Handy–Bessis bounds for a superconducting island with Josephson energy 20 cos φ − 5 sin φ − 20 sin 3φ

A superconducting island has H = 4n² + V in units of its charging energy e²/2C, with V = 20 cos φ − 5 sin φ − 20 sin 3φ. The phase φ has period 2π, and n = −i d/dφ counts Cooper pairs, with no cut-off. V has a local minimum of −39.9 at φ ≈ 2.65; a local minimum of −16.1 at φ ≈ −1.69; a local minimum of −5.80 at φ ≈ 0.611; a local maximum of 5.80 at φ ≈ −2.53; a local maximum of 16.1 at φ ≈ 1.45; a local maximum of 39.9 at φ ≈ −0.495. Bound the lowest level, E₀.

Bounds, including derived ones, are rounded outwards (lower ones down, upper ones up). Widths come from the printed numbers.

The lowest state has no node, so cₜ = ∫ψ cos tφ dφ and sₜ = ∫ψ sin tφ dφ are the moments of a positive measure. For a test function h, (H − E)h = R with
  R = −4h″ + (20 cos φ − 5 sin φ − 20 sin 3φ − E)h.
At E = E₀, ∫Rψ dφ = 0. Taking h = cos tφ and sin tφ gives
  10cₜ₊₁ + [4t² − E]cₜ + 10cₜ₋₁ − 10sₜ₊₃ − 2.5sₜ₊₁ + 2.5sₜ₋₁ + 10sₜ₋₃ = 0
  10cₜ₊₃ + 2.5cₜ₊₁ − 2.5cₜ₋₁ − 10cₜ₋₃ + 10sₜ₊₁ + [4t² − E]sₜ + 10sₜ₋₁ = 0
With c₀ = 1, in terms of E, c₁, s₁, c₂, s₂ and c₃,
  s₃ = −0.05E + c₁ − 0.25s₁
  c₄ = 0.25 − 0.4s₁ + 0.1Es₁ + 0.75c₂ − s₂
  s₄ = 1 + 0.4c₁ − 0.1Ec₁ + c₂ − 1.25s₂
  c₅ = 0.05E + 0.25c₁ − 0.75s₁ − 1.6s₂ + 0.1Es₂ − 0.25c₃
  s₅ = (E + 60c₁ − 55s₁ + 128c₂ − 8Ec₂ + 80c₃)/80

Their Toeplitz matrix must be positive. Where that fails, some h has R > 0, which the integral above forbids at E₀. At E = −30,
  h = 500 − cos 3φ + 200 sin 3φ
  h″ = 9 cos 3φ − 1800 sin 3φ
  R = 13000 + 10000 cos φ − 2500 sin φ − 510 cos 2φ + 1997.5 sin 2φ − 66 cos 3φ + 3200 sin 3φ + 490 cos 4φ + 2002.5 sin 4φ + 2000 cos 6φ + 10 sin 6φ
R is positive, with minimum 240 at φ ≈ 2.66. As h > 0 too, the local energy E + R/h exceeds E, and E₀ > −30 (Barta).
The table has the best bounds found as more moments are used, each with an exactly checked h. Diagonalization guides the search for E. The interval's width is relative to the first excitation energy, E₁ − E₀ ≈ 20.7.

moments up to | matrix size | E₀ | width | seconds
harmonic 4 | 5 | [−39, 15] | 2.6 | 0.03
harmonic 6 | 7 | [−28, 2] | 1.4 | 0.03
harmonic 8 | 9 | [−23.8, −20.5] | 0.16 | 0.04
harmonic 10 | 11 | [−22.53, −22.05] | 0.023 | 0.05
harmonic 12 | 13 | [−22.317, −22.265] | 0.0025 | 0.07
harmonic 14 | 15 | [−22.2933, −22.2890] | 2.1×10⁻⁴ | 0.1
harmonic 16 | 17 | [−22.29126, −22.29098] | 1.4×10⁻⁵ | 0.2
harmonic 20 | 21 | [−22.2911233, −22.2911225] | 3.9×10⁻⁸ | 0.3

Let E* be the lowest level for V = 20 cos φ − 5 sin φ − 10 sin 3φ. With test functions h,
  R = −4h″ + (20 cos φ − 5 sin φ − 10 sin 3φ − E)h
  10cₜ₊₁ + [4t² − E]cₜ + 10cₜ₋₁ − 5sₜ₊₃ − 2.5sₜ₊₁ + 2.5sₜ₋₁ + 5sₜ₋₃ = 0
  5cₜ₊₃ + 2.5cₜ₊₁ − 2.5cₜ₋₁ − 5cₜ₋₃ + 10sₜ₊₁ + [4t² − E]sₜ + 10sₜ₋₁ = 0
  s₃ = −0.1E + 2c₁ − 0.5s₁
  c₄ = 0.5 − 0.8s₁ + 0.2Es₁ + 0.5c₂ − 2s₂
  s₄ = 2 + 0.8c₁ − 0.2Ec₁ + 2c₂ − 1.5s₂
At E = −22,
  h = 300 − 60 cos φ − cos 3φ + 100 sin 3φ
  h″ = 60 cos φ + 9 cos 3φ − 900 sin 3φ
  R = 5500 + 4440 cos φ − 1500 sin φ − 860 cos 2φ + 1447.5 sin 2φ − 58 cos 3φ + 2800 sin 3φ + 240 cos 4φ + 1302.5 sin 4φ + 500 cos 6φ + 5 sin 6φ
R is positive, with minimum 140 at φ ≈ 2.73. Also h > 0, so E* > −22.
At E = −8,
  h = −30 + 200 cos φ − 40 sin φ − 100 cos 2φ + 100 sin 2φ + cos 3φ − 40 sin 3φ
  h″ = −200 cos φ + 40 sin φ + 400 cos 2φ − 400 sin 2φ − 9 cos 3φ + 360 sin 3φ
  R = 2060 + 50 cos φ + 920 sin φ − 190 cos 2φ + 102.5 sin 2φ − 706 cos 3φ − 210 sin 3φ − 290 cos 4φ − 1402.5 sin 4φ + 500 cos 5φ + 500 sin 5φ − 200 cos 6φ − 5 sin 6φ
R is positive, with minimum 78 at φ ≈ 2.03. Here h changes sign at φ ≈ −2.30 and 1.73. Kept only where h < 0, so that hR < 0, the test function is a trial state of energy below E, so E* < −8.
Moments up to harmonic 20 put E* in [−17.4114257, −17.4114256], and E* − E₀ in [4.8796968, 4.8796977].